Three-photon Rabi model with a Kerr term: bounds on ⟨a†²a²⟩

A doublet (σz = ±1, σ₊ = σ₋† = |↑⟩⟨↓|) couples to an untruncated oscillator a. In units of a's quantum,
H = a†a + 1.5σz + 0.25a†²a² + 0.1(a³ + a†³)(σ₊ + σ₋).
Enclose ⟨a†²a²⟩ in the lowest of the states that H connects to |0,↓⟩ (no quanta).

Bounds are rounded outwards (lower ones down, upper ones up), and pivots are rounded down. Widths come from the printed numbers.

a³σ₊ annihilates |0,↓⟩, and a†³σ₊ and a†³σ₋ alternately generate |0,↓⟩, |3,↑⟩, |6,↓⟩, |9,↑⟩, |12,↓⟩, …. In this chain d(n) = ⟨n|H|n⟩ and β(n) = ⟨n−1|H|n⟩², counting sites from 0.
|6j,↓⟩: d(2j) = 6j − 1.5 + 0.25(6j)(6j−1) = 9j² + 4.5j − 1.5, β(2j) = 0.01(6j)(6j−1)(6j−2).
|6j+3,↑⟩: d(2j+1) = (6j+3) + 1.5 + 0.25(6j+3)(6j+2) = 9j² + 13.5j + 6, β(2j+1) = 0.01(6j+3)(6j+2)(6j+1).
Thus d = −1.5, 6, 12, 28.5, 43.5, 69, 93, 127.5, … and β = 0, 0.06, 1.2, 5.04, 13.2, 27.3, 48.96, 79.8, ….

The lowest state is a trial state for H + εa†²a², whose lowest level therefore obeys E(ε) ≤ E(0) + ε⟨a†²a²⟩. So E(0) is needed from above, and E(±ε) from below. The state ψ = (100, −3) has Σψ² = 10009 and Σdψ² = −15000 + 54 = −14946, and the links subtract 2(300√0.06) ≥ 146.9, so ⟨H⟩ ≤ (−14946 − 146.9)/10009 ≤ −1.5079. Its own value of a†²a², (54)/10009 ≈ 0.00540, is no bound.

For ε = 0.05, d(2j) = 10.8j² + 4.2j − 1.5 and d(2j+1) = 10.8j² + 15j + 6.3. For any weight q > 0, a link can lower the energy by at most qψ(n)² + (β/q)ψ(n−1)², by a completed square. So H ≥ diag R, with R(n) = d(n) − q(n) − β(n+1)/q(n+1) and q(0) = 0. The weights q(2j) = 0.125(6j)(6j−1) and q(2j+1) = 0.125(6j+3)(6j+2) give
R(2j) = 10.8j² + 4.2j − 1.5 − 0.125(6j)(6j−1) − 0.08(6j+1) = 6.3j² + 4.47j − 1.58,
R(2j+1) = 10.8j² + 15j + 6.3 − 0.125(6j+3)(6j+2) − 0.08(6j+4) = 6.3j² + 10.77j + 5.23.
Beyond site 3, R(n) ≥ R(4) = 32.56 ≥ x = −1.5079, so there the pivots of H − x, eliminated inwards by p(n) = d(n) − x − β(n+1)/p(n+1), are at least q(n). From q(4) = 16.5, rounding down:
p(3): 33.6079 − 13.2/16.5 → 32.8079
p(2): 15.0079 − 5.04/32.8079 → 14.8542
p(1): 7.8079 − 1.2/14.8542 → 7.7271
p(0): 0.0079 − 0.06/7.7271 → 0.0001
All are positive, so E(0.05) ≥ −1.5079.

For ε = −0.05, d(2j) = 7.2j² + 4.8j − 1.5 and d(2j+1) = 7.2j² + 12j + 5.7. The same q gives R(2j) = 2.7j² + 5.07j − 1.58 and R(2j+1) = 2.7j² + 7.77j + 4.63. Beyond site 3, R(n) ≥ R(4) = 19.36 ≥ x = −1.5086, and from q(4) = 16.5:
p(3): 26.4086 − 13.2/16.5 → 25.6086
p(2): 12.0086 − 5.04/25.6086 → 11.8117
p(1): 7.2086 − 1.2/11.8117 → 7.107
p(0): 0.0086 − 0.06/7.107 → 0.0001
So E(−0.05) ≥ −1.5086.

Hence ⟨a†²a²⟩ ≥ (−1.5079 + 1.5079)/0.05 = 0 (which is trivial) and ⟨a†²a²⟩ ≤ (−1.5079 + 1.5086)/0.05 = 0.014. With more digits in the energies, and ⟨a†²a²⟩ ≈ 0.00676 as the scale:
last site kept | ε | lower | upper | width/⟨a†²a²⟩
1 | ±0.1 | 0.0028 | 0.0112 | 1.2
1 | ±0.01 | −0.029 | 0.043 | 11
1 | ±0.001 | −0.35 | 0.37 | 107
3 | ±0.1 | 0.0062 | 0.0075 | 0.19
3 | ±0.01 | 0.00669 | 0.00683 | 0.021
3 | ±0.001 | 0.006718 | 0.006799 | 0.012
5 | ±0.1 | 0.0062 | 0.0075 | 0.19
5 | ±0.01 | 0.00669 | 0.00683 | 0.021
5 | ±0.001 | 0.006752 | 0.006765 | 0.0019

The curvature −E″(0) ≈ 0.012 adds about 0.012|ε| to the width at small ε, while errors in the energies are divided by |ε|. From the row with last site 5 and ε = ±0.001, 0.006752 ≤ ⟨a†²a²⟩ ≤ 0.006765.